Weighted Anderson clusters for the spin-(3/2, ½) Heisenberg bond-alternating chain

Each cell n ∈ ℤ has spins aₙ and bₙ of lengths 3/2 and ½ (ħ = 1), and

H = Σₙ [aₙ·bₙ + 1.5 bₙ·aₙ₊₁].

Bound the ground-state energy per cell, e, by sharing each coupling among its copies in a finite cluster, equally and then optimally.

Gaps and percentage ranges come from the printed, rounded bounds, and the ranges are rounded outwards (lower ends down, upper ends up).

If the translates of K add up to H, then e is at least K's lowest level. All bounds are verified and rounded outwards. On the consecutive sites a₁, b₁, a₂, equal shares give

K = a₁·b₁ + (3/2) b₁·a₂.

For total spin 5/2, with a₁ + b₁ of length 1 or 2, the matrix is [[−29/16, 9√7/16], [9√7/16, 9/16]]. The sectors of K begin at −(5 + 2√10)/8 ≈ −1.416 for total spin ½ (2 multiplets), −(5 + 4√7)/8 ≈ −1.948 for 3/2 (2), −(5 + 2√58)/8 ≈ −2.529 for 5/2 (2) and 1.875 for 7/2 (1). So e ≥ −2.529.

On the consecutive sites b₁, a₂, b₂, a₃ (written b₁…a₃), equal shares give

K = a₂·b₂ + (3/4) (b₁·a₂ + b₂·a₃).

For total spin 2, with b₁ + a₂ and b₁ + a₂ + b₂ of lengths (1, ½), (1, 3/2), (2, 3/2) or (2, 5/2), the matrix is [[−19/8, 3/4, 0, 0], [3/4, −1/2, √15/8, 0], [0, √15/8, −9/20, 3√21/20], [0, 0, 3√21/20, 33/40]]. The sectors of K begin at −(5 + 2√10)/8 ≈ −1.416 for total spin 0 (2 multiplets), −2.172 for 1 (4), −2.6511 for 2 (4), −1.267 for 3 (3) and 1.875 for 4 (1). So e ≥ −2.652.

The lowest multiplet has ⟨b₁·a₂⟩ = −1.24 and ⟨b₂·a₃⟩ = −0.89. To first order, moving part of a positive coupling to a copy with a higher mean raises the level. Optimizing and rounding gives

K = a₂·b₂ + 0.05 b₁·a₂ + 1.45 b₂·a₃.

For total spin 2, with b₁ + a₂ and b₁ + a₂ + b₂ of lengths (1, ½), (1, 3/2), (2, 3/2) or (2, 5/2), the matrix is [[−67/40, 29/20, 0, 0], [29/20, 1/5, √15/8, 0], [0, √15/8, −87/100, 29√21/100], [0, 0, 29√21/100, −31/200]]. The sectors of K begin at −(5 + 2√10)/8 ≈ −1.416 for total spin 0, −1.942 for 1, −2.5264 for 2, −2.438 for 3 and 1.875 for 4. So e ≥ −2.527.

Matrix-product states of bond dimension χ give e ≤ −2.4861 (χ = 2), −2.4894 (χ = 4) and −2.4895 (χ = 8 to 48). For 8 of the 14 clusters tried, picked by their results, the table has the lower bound with equal shares, that level's total spin, and the bound with optimized shares. A gap is the distance to −2.4895 as a fraction of |e| ≈ 2.4895.

cluster | spins | states | equal shares | total spin | gap | optimized | gap | time
a₁b₁a₂ | 3 | 32 | −2.529 | 5/2 | 1.6% | −2.529 | 1.6% | 0.01 s
b₁…a₃ | 4 | 64 | −2.652 | 2 | 6.5% | −2.527 | 1.5% | 0.03 s
a₁…a₃ | 5 | 256 | −2.510 | 7/2 | 0.82% | −2.508 | 0.74% | 0.06 s
b₁…a₄ | 6 | 512 | −2.583 | 3 | 3.8% | −2.506 | 0.66% | 0.1 s
a₁…a₄ | 7 | 2048 | −2.504 | 9/2 | 0.58% | −2.500 | 0.42% | 0.2 s
b₁…a₅ | 8 | 4096 | −2.555 | 4 | 2.6% | −2.4983 | 0.35% | 0.9 s
b₁…b₅ | 9 | 8192 | −2.628 | 7/2 | 5.6% | −2.4983 | 0.35% | 2 s
a₁…a₅ | 9 | 16384 | −2.500 | 11/2 | 0.42% | −2.4956 | 0.25% | 4 s

So −2.4956 ≤ e ≤ −2.4895. The lower bound comes from the row a₁…a₅, by a separate certificate that is not printed. The cluster b₁…b₅, which cuts a₁·b₁ on the left and b₅·a₆ on the right, leaves an optimized gap of 0.0088, which is 1.4 times the 0.0061 of a₁…a₅, which cuts b₀·a₁ on the left and a₅·b₅ on the right. On a₁…a₄ optimizing gains 0.004. With the rest kept equal, reweighting aₙ·bₙ alone recovers 26% of the unrounded gain; bₙ·aₙ₊₁ alone, 16% (separate gains need not add up).

On a₁…a₅, the rounded shares below, listed from left to right, prove e ≥ −2.4957. This cluster's −2.4956 in the table above uses the shares before rounding. At the optimum, some state of the lowest level gives all copies of a term one mean. The means are uncertified.

term | copies' means at equal shares | new shares | common mean at the optimum | trial state
aₙ·bₙ | −0.89, −0.85, −0.85, −0.83 | 0.07, 0.3, 0.45, 0.18 | −0.855 | −0.850
bₙ·aₙ₊₁ | −1.08, −1.09, −1.09, −1.11 | 0.13, 0.49, 0.64, 0.24 | −1.094 | −1.093

The classical energy is −1.875, so fluctuations deepen it by 32.7 to 33.1%. Linear spin-wave theory gives −2.4691, above [−2.4956, −2.4895].

With coupling J on bₙ·aₙ₊₁, the cluster b₁…a₃ has these rounded best shares. The upper bounds use χ ≤ 16.

J | equal-share bound | shares of bₙ·aₙ₊₁ | e ≥ | e ≤
0.375 | −1.555 | 0, 0.375 | −1.455 | −1.436
0.75 | −1.894 | 0, 0.75 | −1.761 | −1.732
2.25 | −3.479 | 0.25, 2 | −3.377 | −3.340
3 | −4.345 | 0.25, 2.75 | −4.261 | −4.229